BHe⁶⁺ at a bond length of 0.5: a moment bootstrap for the energy, and which identities to add

An electron moves around two fixed nuclei on the z axis: A, of charge 5, at z = −0.25, and B, of charge 2, at z = 0.25. The boron nucleus is A, not B. The electron's distances are a from A and b from B. E is the ground-state energy. In atomic units, without the constant Coulomb energy between A and B,
  H = −∇²/2 + V, with V = −5/a − 2/b.
A large variational calculation gives E ≈ −16.6164 (computed), and the continuum starts at 0. The task is to prove a lower bound without a basis set.

Use the prolate spheroidal coordinates λ = 2(a + b) and μ = 2(a − b), and let p = λ² − μ², so that λ ≥ 1, −1 ≤ μ ≤ 1 and V = 12μ/p − 28λ/p. The lowest state is unique and has no nodes, so it is a function of λ and μ. With Δ = ∇²,
  |∇λ|² = 16(λ² − 1)/p, |∇μ|² = 16(1 − μ²)/p, ∇λ·∇μ = 0, Δλ = 32λ/p, Δμ = −32μ/p.

Let ψ be the lowest state, ⟨X⟩ the mean of X with weight |ψ|², and g = ∇ ln ψ. For any function f, ⟨f(H − E)⟩ = 0, which after integrating by parts reads
  ⟨f|g|²/2 + f(V − E) − Δf/4⟩ = 0.
For any vector field Y, integrating by parts gives
  ⟨Y·g + div Y/2⟩ = 0,
where div(h∇v) = ∇h·∇v + hΔv. Here Y and ∇f must stay bounded near the charges, have no jumps, and grow at most like a power, so that no boundary term is left. The bootstrap keeps a few of these identities, forgets that they come from a wave function, and allows any probability distribution of the configuration and of g that satisfies them. The bound is the lowest energy of any allowed distribution. An identity that this distribution already satisfies can't improve it alone. One that it violates may not either, if other distributions tie with it. To prove a bound, add the identities with multipliers, so that f and Y become sums. Completing the square in g gives
  ⟨f(V − E) − Δf/4 + div Y/2 − |Y|²/(2f)⟩ ≤ 0, provided that f ≥ 0.
So if the function in these brackets is nowhere negative with E₀ in place of E, then (E − E₀)⟨f⟩ ≥ 0, and E ≥ E₀. “Proved” means that this was verified rigorously for all configurations by Bernstein subdivision. Proved bounds are rounded down, and the gaps and their percentages come from the bounds and E as printed. Limits are for ε → 0⁺, and a vanishing probability can still add to a mean that is large there. The distributions are rounded, so they meet even the kept identities only to within about 3% of their terms.

Each round scans a list of 17 simple identities for single additions, taking each f with its matching Y. It also looks for groups, by adding all the identities up to some degree and, if they gain, dropping the least useful in turn. It sets aside additions that gain too little, are numerically doubtful, or would bring more than 6 new identities or 17 in all. Of the rest it keeps the one with the largest estimate of ln(old gap/new gap)/(n + 1), even if another has a better bound. Here n is the number of identities added, and the gap is to the computed E. Any other additions shown are picked afterwards, and only if their bounds are worse and don't nearly tie. The tests on the distributions also come afterwards, and play no part in the choice.

Start with (1) and (2):
  (1) f = 1: ⟨|g|²⟩/2 + 12⟨μ/p⟩ − 28⟨λ/p⟩ − E = 0.
  (2) Y = ∇λ: ⟨∇λ·g⟩ + 16⟨λ/p⟩ = 0.
With f = 1 and Y = 2.5∇λ, E ≥ −50 is proved, which leaves a gap of 33 to the computed E.
The allowed distribution with the lowest energy is about this one (computed), which no wave function has:
  probability 1 at λ = 1/ε + 1, μ = 0 (far away, in the midplane), with g = −2.5∇λ
  probability 5ε at λ = 1, μ = ε − 1 (at A), with g = −2.5∇λ

Round 1. Some of the candidate identities, tested on this distribution with E = −50:
  (3) Y = ∇μ: ⟨∇μ·g⟩ − 16⟨μ/p⟩ = 0.
    Here the left side is 0 + 40.0 ≈ 40.0.
  (4) Y = μ∇μ: ⟨μ∇μ·g⟩ + 8⟨1/p⟩ − 24⟨μ²/p⟩ = 0.
    Here the left side is 0 + 20.0 − 60.0 ≈ −40.0.
  (5) f = λ: ⟨λ|g|²⟩/2 − 8⟨λ/p⟩ − 28⟨λ²/p⟩ + 12⟨λμ/p⟩ − E⟨λ⟩ = 0.
    Here the left side tends to +∞.
  (6) Y = λ∇λ: ⟨λ∇λ·g⟩ + 24⟨λ²/p⟩ − 8⟨1/p⟩ = 0.
    Here the left side tends to −∞.
  (7) f = μ: ⟨μ|g|²⟩/2 + 8⟨μ/p⟩ − 28⟨λμ/p⟩ + 12⟨μ²/p⟩ − E⟨μ⟩ = 0.
    Here the left side is 0 − 20.0 + 70.0 + 30.0 + 0 ≈ 80.0.
  (8) Y = μ∇λ: ⟨μ∇λ·g⟩ + 16⟨λμ/p⟩ = 0.
    Here the left side is 0 − 40.0 ≈ −40.0.
Adding identities to those kept so far would give (computed):
  (3) and (4): E ≥ −17.5
  (3): E ≥ −24.5
  (4): E ≥ −20.2
  (5) and (6): E ≥ −45.1
  (7) and (8): E ≥ −42.0
Keep (3) and (4). With f = 1 and Y = 1.39∇λ + (0.78 − 0.42μ)∇μ, E ≥ −17.49 is proved, which leaves a gap of 0.87.
The allowed distribution with the lowest energy is about this one (computed), which no wave function has:
  probability 0.908 at λ = 1.42, μ = −0.7 (0.18 from A), with g = −1.39∇λ − 1.07∇μ
  probability 0.092 at λ = 1.43, μ = 1 (on the axis, 0.11 from B), with g = −1.39∇λ − 0.36∇μ

Round 2. Some of the candidate identities, tested on this distribution with E = −17.49:
  (7) as above.
    Here the left side is −7.1 − 2.6 + 13.0 + 4.6 − 9.5 ≈ −1.6.
  (8) as above.
    Here the left side is 7.37 − 7.45 ≈ −0.08.
  (5) as above.
    Here the left side is 19.2 − 7.8 − 38.6 − 5.6 + 24.9 ≈ −7.9.
  (6) as above.
    Here the left side is −22.0 + 33.1 − 5.5 ≈ 5.6.
Adding identities to those kept so far would give (computed):
  (5) and (6): E ≥ −17.44
  (7) and (8): E ≥ −16.99
Keep (7) and (8). Leaving one of them out would give, for example (computed):
  (7) alone: no gain (meaning under about 1% of what is left to gain)
  (8) alone: no gain
With f = 1 − 0.4μ and Y = (1.36 − 0.55μ)∇λ + (0.706 − 0.75μ)∇μ, E ≥ −17 is proved, which leaves a gap of 0.38.
The allowed distribution with the lowest energy is about this one (computed), which no wave function has:
  probability 0.78 at λ = 1.43, μ = −0.71 (0.18 from A), with g = −1.36∇λ − 0.965∇μ
  probability 0.22 at λ = 1.43, μ = 0.7 (0.18 from B), with g = −1.35∇λ − 0.25∇μ

Round 3. Some of the candidate identities, tested on this distribution with E = −17:
  (6) as above.
    Here the left side is −21.0 + 31.8 − 5.2 ≈ 5.6.
  (9) f = μ²: ⟨μ²|g|²⟩/2 − 8⟨1/p⟩ + 24⟨μ²/p⟩ − 28⟨λμ²/p⟩ + 12⟨μ³/p⟩ − E⟨μ²⟩ = 0.
    Here the left side is 6.0 − 5.2 + 7.8 − 13.0 − 1.6 + 8.5 ≈ 2.5.
  (10) Y = μ²∇λ: ⟨μ²∇λ·g⟩ + 16⟨λμ²/p⟩ = 0.
    Here the left side is −7.37 + 7.43 ≈ 0.06.
  (11) f = λ²: ⟨λ²|g|²⟩/2 + 8⟨1/p⟩ − 24⟨λ²/p⟩ − 28⟨λ³/p⟩ + 12⟨λ²μ/p⟩ − E⟨λ²⟩ = 0.
    Here the left side is 24.3 + 5.2 − 31.8 − 53.0 − 6.4 + 34.8 ≈ −26.9.
  (5) as above.
    Here the left side is 17.0 − 7.4 − 37.1 − 4.5 + 24.3 ≈ −7.7.
Adding identities to those kept so far would give (computed):
  (6), (9), (10) and (11): E ≥ −16.74
  (5) and (6): E ≥ −16.96
  (9) and (10): E ≥ −16.90
Keep (6), (9), (10) and (11). Leaving one of them out would give, for example (computed):
  (6), (10) and (11) alone: E ≥ −16.85
  (6), (9) and (11) alone: E ≥ −16.81
With f = 1 − 0.31μ + 0.01λ² + 0.055μ² and Y = (1.277 + 0.09λ − 0.42μ + 0.06μ²)∇λ + (0.772 − 0.633μ)∇μ, E ≥ −16.745 is proved, which leaves a gap of 0.13.
The allowed distribution with the lowest energy is about this one (computed), which no wave function has:
  probability 0.511 at λ = 1.23, μ = −0.49 (0.19 from A), with g = −1.36∇λ − 0.917∇μ
  probability 0.25 at λ = 1.58, μ = −1 (on the axis, 0.15 from A), with g = −1.37∇λ − 1.01∇μ
  probability 0.16 at λ = 2.6, μ = −0.1 (0.63 from A), with g = −1.41∇λ − 0.76∇μ
  probability 0.07 at λ = 2.83, μ = 0.55 (0.57 from B), with g = −1.42∇λ − 0.458∇μ
  probability 0.009 at λ = 1, μ = 0.92 (between A and B, 0.020 from B), with g = −1.34∇λ − 0.25∇μ

Round 4. Some of the candidate identities, tested on this distribution with E = −16.745:
  (12) Y = λμ∇μ: ⟨λμ∇μ·g⟩ + 8⟨λ/p⟩ − 24⟨λμ²/p⟩ = 0.
    Here the left side is 2.7 + 7.2 − 10.6 ≈ −0.7.
  (13) f = λμ: ⟨λμ|g|²⟩/2 + 12⟨λμ²/p⟩ − 28⟨λ²μ/p⟩ − E⟨λμ⟩ = 0.
    Here the left side is −8.0 + 5.3 + 17.8 − 10.5 ≈ 4.6.
  (5) as above.
    Here the left side is 21.1 − 7.2 − 36.8 − 5.3 + 27.6 ≈ −0.6.
Adding identities to those kept so far would give (computed):
  (12): E ≥ −16.735
  (13): E ≥ −16.717
  (5): E ≥ −16.726
Keep (13). With f = 1 − 0.332μ + 0.01λ² + 0.01λμ + 0.051μ² and Y = (1.2827 + 0.085λ − 0.42μ + 0.06μ²)∇λ + (0.773 − 0.6342μ)∇μ, E ≥ −16.721 is proved, which leaves a gap of 0.10.
One more round was tried, but did not end in a better proved bound.

With 11 identities, the gap is 0.31% of the first one, and 0.63% of the binding energy.